Three different atoms in a one-dimensional trap

Atoms A, B and C of masses 1, 3 and 4 move on a continuous line, each in a harmonic trap with ħ = ω = 1. Pairs repel by gδ(x − x′), with g(AB) = 5, g(AC) = 2 and g(BC) = 10. E is the lowest level of odd parity of the internal motion, without the centre of mass's ½.

Bounds are rounded outwards (lower ones down, upper ones up). Gaps come from the printed numbers.

In mass-scaled coordinates this is a plane oscillator, where a pair of reduced mass μ makes a δ line of strength γ = g√μ: 5√(3/4) = 4.3301 for AB, 2√(4/5) = 1.7889 for AC and 10√(12/7) = 13.093 for BC. Each ordering fills a wedge of angle φ, with cos²φ = (3/4) × (4/5)/1² = 3/5 (39.232°) for BAC, cos²φ = (3/4) × (12/7)/3² = 1/7 (67.792°) for ABC and cos²φ = (4/5) × (12/7)/4² = 3/35 (72.976°) for ACB. Free levels are 2, 2, 4, 4, 4, 4, 6, 6, …, and hard cores on all three pairs give 1 + 180°/72.976° in ACB, so 2 ≤ E ≤ 3.467.

In the free states with (1, 0) and (0, 1) quanta along and across AB, √π V = 4.3301 × [[1, 0], [0, 0]] + 1.7889 × [[3/5, 0.4899], [0.4899, 2/5]] + 13.093 × [[1/7, −0.3499], [−0.3499, 6/7]] ≈ [[7.274, −3.705], [−3.705, 11.938]], with eigenvalues 5.228 and 13.984, so first order estimates 2 + 5.228/√π = 4.950, beyond even the hard-core value.

Weinstein weakens each line by letting it act on only n Hermite modes. With G their free resolvent, each negative eigenvalue of 1/γ + G(ε) is a level lifted above ε. Take ε = 3.04 and the mode x exp(−x²/2), which leaves 1.54 for the motion across. On one line G = Γ(−0.52)/2Γ(−0.02) = 0.0351. Between lines whose directions differ by θ, √π G = Σⱼ C(2j, j) 4⁻ʲ cos²ʲ⁻¹θ (cos²θ − 2j sin²θ)/(2j + 2 − ε):
AB and AC, θ = 39.232°: √(3/5) × [−1/1.04 − (1/10)/0.96 − (9/40)/2.96 − (81/400)/4.96 − (2457/16000)/6.96 + …], so the whole series gives G = −0.5385
AB and BC, θ = 67.792°: √(1/7) × [−1/1.04 − (11/14)/0.96 − (69/392)/2.96 − (25/784)/4.96 − 0.00535/6.96 + …], so G = −0.3938
AC and BC, θ = 180° − 72.976°: −√(3/35) × [−1/1.04 − (61/70)/0.96 − (45/392)/2.96 − (243/19600)/4.96 − 0.00124/6.96 + …], so G = 0.3156.
On AB, AC and BC, 1/γ + G = [[0.2309 + 0.0351, −0.5385, −0.3938], [−0.5385, 0.5590 + 0.0351, 0.3156], [−0.3938, 0.3156, 0.0764 + 0.0351]], with eigenvalues −0.238, −0.0018 and 1.21. Of two free levels under 3.04, none can stay, so E ≥ 3.04. At 3.09, [[0.309, −0.523, −0.394], [−0.523, 0.637, 0.317], [−0.394, 0.317, 0.155]] lifts one of two, too few.

Rayleigh–Ritz with polynomials in each wedge's polar coordinates gives upper bounds. Gaps are relative to the shift from 2, about 1.07.
n | trial functions | lower | upper | gap | time
1 | 6 | 3.04 | 3.45 | 38% | 70 ms
2 | 18 | 3.0635 | 3.0714 | 0.74% | 0.12 s
4 | 60 | 3.06535 | 3.06565 | 0.028% | 0.16 s
8 | 126 | 3.065585 | 3.065634 | 0.0046% | 0.19 s
16 | 270 | 3.0656241 | 3.0656327 | 0.00080% | 0.52 s
32 | 432 | 3.0656310 | 3.0656327 | 0.00016% | 1.3 s
So 3.0656310 ≤ E ≤ 3.0656327. Eight modes give 2.439 without AB (whose trial ⟨V⟩ is 0.026), 2.488 without AC (whose trial ⟨V⟩ is 0.257) and 2.146 without BC (whose trial ⟨V⟩ is 0.039).

The same methods enclose the other low levels of this symmetry.
level | free | bounds (lower at n = 8) | all cores hard
second | 2 | [3.400418, 3.400488] | 1 + 180°/67.792° ≈ 3.655 in ABC
third | 4 | [4.545686, 4.545701] | 3 + 180°/72.976° ≈ 5.467 in ACB
fourth | 4 | [5.02230, 5.02248] | 1 + 180°/39.232° ≈ 5.588 in BAC
fifth | 4 | [5.35290, 5.35320] | 3 + 180°/67.792° ≈ 5.655 in ABC
sixth | 4 | [5.615391, 5.615394] | 1 + 360°/72.976° ≈ 5.933 in ACB

Scaling all couplings:
g(AB), g(AC), g(BC) | lower at n = 16 | upper
0.5, 0.2, 1 | 2.2572200 | 2.2572203
2.5, 1, 5 | 2.8079857 | 2.8079908
10, 4, 20 | 3.246643 | 3.246655
50, 20, 100 | 3.420125 | 3.420138